Extinction rate of an epidemic with temporary immunity

Each site of an infinite chain is empty (0) or holds a particle (infected, I, or recovered and immune, R). Strings of adjacent sites change as follows:
I → R at rate 1
R → 0 at rate 0.5
I0 → II and 0I → II at rate 2 each
R → I at rate 2
Bound the gap α above the empty state: the supremum of the rates at which the mean particle number decays exponentially from every finite start.

Bounds are rounded outwards (lower ones down, upper ones up).

Let [w] count the occurrences of a pattern w, with * for any site, and let a prime denote the expected rate of change. Empty sites can be eliminated, as in [I0] = [I] − [II] − [IR]. Then
[I]′ = 3[I] + 2[R] − 4[II] − 2[IR] − 2[RI]
[R]′ = [I] − 2.5[R]
[II]′ = 4[I] − 6[II] + 4[I*I] − 4[III] − 4[IRI]
[IR]′ = [II] − 3.5[IR] + 2[RR] + 2[I*R] − 2[IIR] − 2[IRR]
[RI]′ = [II] − 3.5[RI] + 2[RR] + 2[R*I] − 2[RII] − 2[RRI]
[RR]′ = [IR] + [RI] − 5[RR]

Lower bounds. These equations need not close. It is enough to find a combination F, at least a multiple of the particle number, with F′ ≤ −γF in every finite configuration; then α ≥ γ.
- F = 20[I] + 7[R] has F′ = 67[I] + 22.5[R] − 80[II] − 40[IR] − 40[RI]. On the configurations I, R, II, IR, RI, RR, −F′/F is −3.35, −3.21, −1.35, −1.83, −1.83, −3.21. In general −F′ + 3.35F = 0.95[R] + 80[II] + 40[IR] + 40[RI] ≥ 0, which does not show decay.
- F = 100[I] + 69[R] − 82[II] − 63[IR] − 63[RI] − 47[RR] = 18[I] + 22[R] + 63[0I] + 47[0R] + 19[I0] + 3[IR] has F′ = 41[I] + 27.5[R] − 34[II] − 26.5[IR] − 26.5[RI] − 17[RR] − 328[I*I] − 126[I*R] + 328[III] + 126[IIR] + 328[IRI] + 126[IRR] − 126[R*I] + 126[RII] + 126[RRI]. On the configurations I, R, II, IR, RI, RR, −F′/F is −0.41, −0.40, −0.41, −0.40, −0.40, −0.42. In general −F′ + 0.48F = 1.64[I] + 0.06[R] + 3.74[0I] + 5.56[0R] + 1.62[I0] + 3.44[IR] + 328[I0I] + 126[I0R] + 126[R0I] ≥ 0, which does not show decay.

Upper bounds. Ending the process once its particles span more than 2 sites only speeds the decay. The shapes I, R, II, IR, RI, RR then have the generator G = [[−5,1,4,0,0,0], [2,−2.5,0,0,0,0], [0,0,−6,1,1,0], [0.5,0,2,−5.5,0,1], [0.5,0,2,0,−5.5,1], [0,1,0,2,2,−5]]. The vector f = (14, 32, 4, 9, 9, 20) has −Gf = (22, 52, 6, 14.5, 14.5, 32) ≤ 1.63f, so α ≤ 1.63. Widths 1, 2, 3, 5, 7 with f optimized give 1.87, 1.61, 1.40, 1.16, 1.04 (the last in 2 s).

An F with F′ ≥ −γF likewise gives α ≤ γ. Linear programs over the patterns up to each length, verified in integers, give:
length | α ≥ | α ≤ | seconds
1 | fails (≈ −3.3) | 0.150 | 0.2
2 | fails (≈ −0.40) | 0.0257 | 0.2
3 | fails (≈ −0.16) | 0.00559 | 0.3
4 | fails (≈ −0.074) | 0.00140 | 0.7
5 | fails (≈ −0.037) | 0.000380 | 6

So α ≤ 0.000380, and none of these lower bounds is positive.